Ground-state phase diagram of the 3-state Potts model on the diamond lattice

The infinite diamond lattice has sites (0,0,0), (1,1,1), repeated with periods (2,2,0), (2,0,2) and (0,2,2), with metric R² = x² + y² + z². Each site has one of 3 colours s, and H = Σ J δ(sᵢ, sⱼ), counting each pair once, with couplings labelled by symmetry class.

class | R² | example | pairs per site
1 | 3 | (0,0,0) to (1,1,1) | 2
2 | 8 | (0,0,0) to (2,2,0) | 6

Bound the ground-state energy per site, E₀, for all real J₁ and J₂.

With spatial averages P = ⟨δ(sᵢ, sⱼ)⟩, the energy per site is E = 2J₁P₁ + 6J₂P₂. An inequality that holds in every state of a small cluster can be averaged over all the cluster's symmetry images. That makes it a linear constraint on these moments in any configuration, periodic or not. Below, a, b, c, … are the values on a cluster's sites, in order, and brackets give the classes of their pairs.

On the triangle a (0,0,0), b (2,2,0), c (1,1,1) [ac, bc in class 1; ab in 2], weights 1, 1, −1 give ⟨Σ N²⟩ = 3 − 4P₁ + 2P₂ ≥ 1, or L₁ = 1 − 2P₁ + P₂ ≥ 0. Here N is the total weight of the sites of one colour, and 3 integers with a given sum have the least Σ N² when as equal as possible.
On the regular tetrahedron a (0,0,0), b (−2,2,0), c (−2,0,2), d (0,2,2) [all pairs in class 2], unit weights give ⟨Σ N²⟩ = 4 + 12P₂ ≥ 4+1+1, or L₂ = −1 + 6P₂ ≥ 0.
On the centred tetrahedron a (0,0,0), b (2,2,0), c (1,1,1), d (2,0,2), e (0,2,2) [ac, bc, cd, ce in 1; ab, ad, ae, bd, be, de in 2], unit weights give ⟨Σ N²⟩ = 5 + 8P₁ + 12P₂ ≥ 4+4+1, or L₃ = −1 + 2P₁ + 3P₂ ≥ 0.
On the sites of L₃, weights 1, 1, −2, 1, 1 give ⟨Σ N²⟩ = 8 − 16P₁ + 12P₂ ≥ 1+1, or L₄ = 3 − 8P₁ + 6P₂ ≥ 0.

These, with the obvious P₁ ≥ 0 and 1 − P₂ ≥ 0, enclose a polygon with 6 vertices. As E is linear, its least value at a vertex bounds E₀ from below.

vertex | k with Lₖ = 0 | P₁ | P₂ | E
I | 1 | 1 | 1 | 2J₁ + 6J₂
II | – | 0 | 1 | 6J₂
III | 1, 4 | 3/4 | 1/2 | (3J₁ + 6J₂)/2
IV | 2, 4 | 1/2 | 1/6 | J₁ + J₂
V | 2, 3 | 1/4 | 1/6 | (J₁ + 2J₂)/2
VI | 3 | 0 | 1/3 | 2J₂

Periodic structures realize these:
I: colour 1 everywhere.
II: colour 1 where x ≡ 1 mod 2; otherwise colour 2 (2-site cell).
III: colour 1 where x + y − z ≡ 0, 1 mod 8; otherwise colour 2 (4-site cell).
IV: colour 1 where x − z ≡ 0 mod 3; colour 2 for 1; otherwise colour 3 (6-site cell).
V: colour 1 where 2x + z ≡ 0, 5 mod 6; colour 2 for 1, 2; otherwise colour 3 (6-site cell).
VI: colour 1 where z ≡ 0 mod 3; colour 2 for 2; otherwise colour 3 (6-site cell).

As all 6 are realized, the bound is always exact. A realized vertex is a ground state wherever no adjacent vertex (in brackets) is lower:
I: J₁ ≤ 0 (II), J₁ + 6J₂ ≤ 0 (III).
II: J₁ ≥ 0 (I), J₂ ≤ 0 (VI).
III: J₁ + 6J₂ ≥ 0 (I), J₁ + 4J₂ ≤ 0 (IV).
IV: J₁ + 4J₂ ≥ 0 (III), J₁ ≤ 0 (V).
V: J₁ ≥ 0 (IV), 2J₂ ≥ J₁ (VI).
VI: J₂ ≥ 0 (II), J₁ ≥ 2J₂ (V).

The last table starts from the box in which each moment has its own range, and admits the Lₖ by cluster size. It counts the region's vertices and those that a structure realizes. The searches whose results were kept took under 0.01 s, with candidate clusters and inequalities already listed.

inequalities | vertices | realized | relative area
none | 4 | 2 | 1.60
up to 3 sites | 4 | 2 | 1.20
up to 4 sites | 4 | 2 | 1.06
up to 5 sites | 6 | 6 | 1.00